Building a superpotential for the Lennard-Jones (10,6) potential, one function at a time

In the continuum in three dimensions, H = −∇² + V(r) (ħ = 1, mass ½), with V(r) = 30(3/(2r¹⁰) − 5/(2r⁶)). Bound the lowest level E with ℓ = 0 and with ℓ = 1 by factorizing H. Errors are relative to the binding energy.

Bounds are rounded outwards (lower ones down, upper ones up). Errors come from the printed numbers, unless stated otherwise; those marked "under" are worst cases, rounded up.

For ℓ = 0 and any φ(r), let A = d/dr − 1/r + φ. On reduced radial functions H = A†A + L, where L = V + φ′ + 2φ/r − φ², so E ≥ inf L (Barta), as A†A ≥ 0. If the solution of Au = 0 has a finite norm and energy, it gives the upper bound ⟨L⟩. Maximizing inf L is a convex problem. Of 30 candidate terms, each step adds the one that does best and can be rounded and proved in interval arithmetic, with near ties going to the shorter formula. A few of the others, picked by rank, are compared with it, using unrounded and uncertified optima. The tables give each step's bounds, L at a few radii, and the time to round and prove the lower bound. Errors are measured from the middle of the node count's interval.

1. Alone, 1/r⁵ leaves an error of 246%. Using e^(−5r) instead would make it about the same, and using r/(25 + r²) instead would make it about the same. With φ = −2/r⁵, L = 41/r¹⁰ − 69/r⁶ ≥ −28.1, tightest at r ≈ 1.0.
2. Adding 1/√r removes 99% of the error. That gain would be about as large with 1/(2 + r), 93% with 1/r and 51% with 1/r³. With φ = −6.53/r⁵ + 4.43/√r, L = 2.3591/r¹⁰ − 55.41/r⁶ + 57.8558/r^(11/2) + 6.645/r^(3/2) − 19.6249/r ≥ −8.27, tightest at r ≈ 1.3. Here u = r exp(−1.6325/r⁴ − 8.86√r).
3. Adding e^(−0.5r) removes 60% of the error. That gain would be 86% as large with 1/(1 + r), 58% with r e^(−0.2r) and 21% with 1/r³. With φ = −6.51/r⁵ + 6.7/√r − 3.749e^(−0.5r), L = 2.6199/r¹⁰ − 55.47/r⁶ + 87.234/r^(11/2) + 10.05/r^(3/2) − 44.89/r − 48.81198e^(−0.5r)/r⁵ − 7.498e^(−0.5r)/r + 50.2366e^(−0.5r)/√r + 1.8745e^(−0.5r) − 14.055001e^(−r) ≥ −8.184, tightest at r ≈ 0.97 and 1.4.
4. Adding r e^(−5r) removes 99% of the error. That gain would be 79% as large with 1/r³. With φ = −6.6908/r⁵ + 7.515/√r − 5.14229e^(−0.5r) + 29.345r e^(−5r), φ′ = 33.454/r⁶ − 3.7575/r^(3/2) + 2.571145e^(−0.5r) + 29.345(1 − 5r)e^(−5r) and L ≥ −8.12664, tightest at r ≈ 0.78, 1.0 and 1.5.
5. Adding e^(−5r) removes 47% of the error. That gain would be 77% as large with r/√(25 + r²). With φ = −6.6883/r⁵ + 7.5192/√r − 5.15025e^(−0.5r) + 29.78r e^(−5r) − 0.7167e^(−5r), φ′ = 33.4415/r⁶ − 3.7596/r^(3/2) + 2.575125e^(−0.5r) + 29.78(1 − 5r)e^(−5r) + 3.5835e^(−5r) and L ≥ −8.1265, tightest at r ≈ 0.85, 1.1 and 1.4.

A validated node count gives −8.12633994 < E < −8.12633992.
step | lower | error | upper | error | L(0.8) | L(1) | L(1.2) | L(1.5) | L(2) | time
1 | −28.1 | 246% | u ∉ L² | – | 118.6 | −28.0 | −16.5 | −5.3 | −1.0 | 7 ms
2 | −8.27 | 1.8% | −8.1195 | 0.084% | −7.24 | −8.18 | −8.25 | −8.07 | −7.05 | 20 ms
3 | −8.184 | 0.71% | −8.12592 | 0.0052% | −5.174 | −8.173 | −8.145 | −8.174 | −7.913 | 50 ms
4 | −8.12664 | 0.0037% | −8.126339913 | under 4×10⁻⁷% | −8.12611 | −8.12653 | −8.12631 | −8.12659 | −8.12506 | 0.1 s
5 | −8.1265 | 0.0020% | −8.126339916 | under 3×10⁻⁷% | −8.12463 | −8.12645 | −8.12640 | −8.12637 | −8.12524 | 0.2 s

Refitting without one term multiplies the final unrounded error by 4200 (1/r⁵), 1600 (1/√r), 640 (e^(−0.5r)), 170 (r e^(−5r)) and 1.8 (e^(−5r)). At step 5 the dual optimum (uncertified), the lowest-energy distribution that these terms can't rule out, puts probabilities 0.028, 0.404, 0.540 and 0.028 at r ≈ 0.843, 1.05, 1.38 and 2.40. Its ⟨r⟩ ≈ 1.26 and ⟨V⟩ ≈ −15.3 compare with the true 1.26 and −15.3.

For ℓ = 1, L = V + φ′ + 4φ/r − φ².

1. Alone, r e^(−0.04r²) leaves an error of 260%. Using r/(25 + r²) instead would make it about the same, and using r e^(−0.2r) instead would make it about the same. With φ = 2r e^(−0.04r²), L = 45/r¹⁰ − 75/r⁶ + 10e^(−0.04r²) − 0.16r²e^(−0.04r²) − 4r²e^(−0.08r²) ≥ −24.3, tightest at r ≈ 1.0.
2. Adding r e^(−4r²) removes 62% of the error. That gain would be 64% as large with 1/r⁵. With φ = 1.96r e^(−0.04r²) − 149r e^(−4r²), L = 45/r¹⁰ − 75/r⁶ + 9.8e^(−0.04r²) − 0.1568r²e^(−0.04r²) − 3.8416r²e^(−0.08r²) − 745e^(−4r²) + 1192r²e^(−4r²) + 584.08r²e^(−4.04r²) − 22201r²e^(−8r²) ≥ −13.38, tightest at r ≈ 0.98 and 3.9.
3. Adding r e^(−0.25r²) removes 85% of the error. That gain would be 99% as large with r/(4 + r²). With φ = 1.3r e^(−0.04r²) − 195r e^(−4r²) + 1.9r e^(−0.25r²), φ′ = (1.3 − 0.104r²)e^(−0.04r²) + 195(8r² − 1)e^(−4r²) + 0.95(2 − r²)e^(−0.25r²) and L ≥ −7.77, tightest at r ≈ 0.94 and 1.3.

A validated node count gives −6.751 < E < −6.750.
step | lower | error | upper | error | L(0.8) | L(1) | L(1.2) | L(1.5) | L(2) | time
1 | −24.3 | 260% | u ∉ L² | – | 140.2 | −24.2 | −13.8 | −4.5 | −4.8 | 10 ms
2 | −13.38 | 98% | u ∉ L² | – | 84.75 | −13.26 | −8.50 | −4.00 | −4.47 | 30 ms
3 | −7.77 | 15% | u ∉ L² | – | 53.58 | −7.19 | −7.59 | −6.93 | −6.90 | 50 ms

At step 3 the dual optimum (uncertified), the lowest-energy distribution that these terms can't rule out, puts probabilities 0.201, 0.762 and 0.037 at r ≈ 0.940, 1.27 and 2.63. Its ⟨r⟩ ≈ 1.25 and ⟨V⟩ ≈ −15.5 compare with the true 1.28 and −14.9.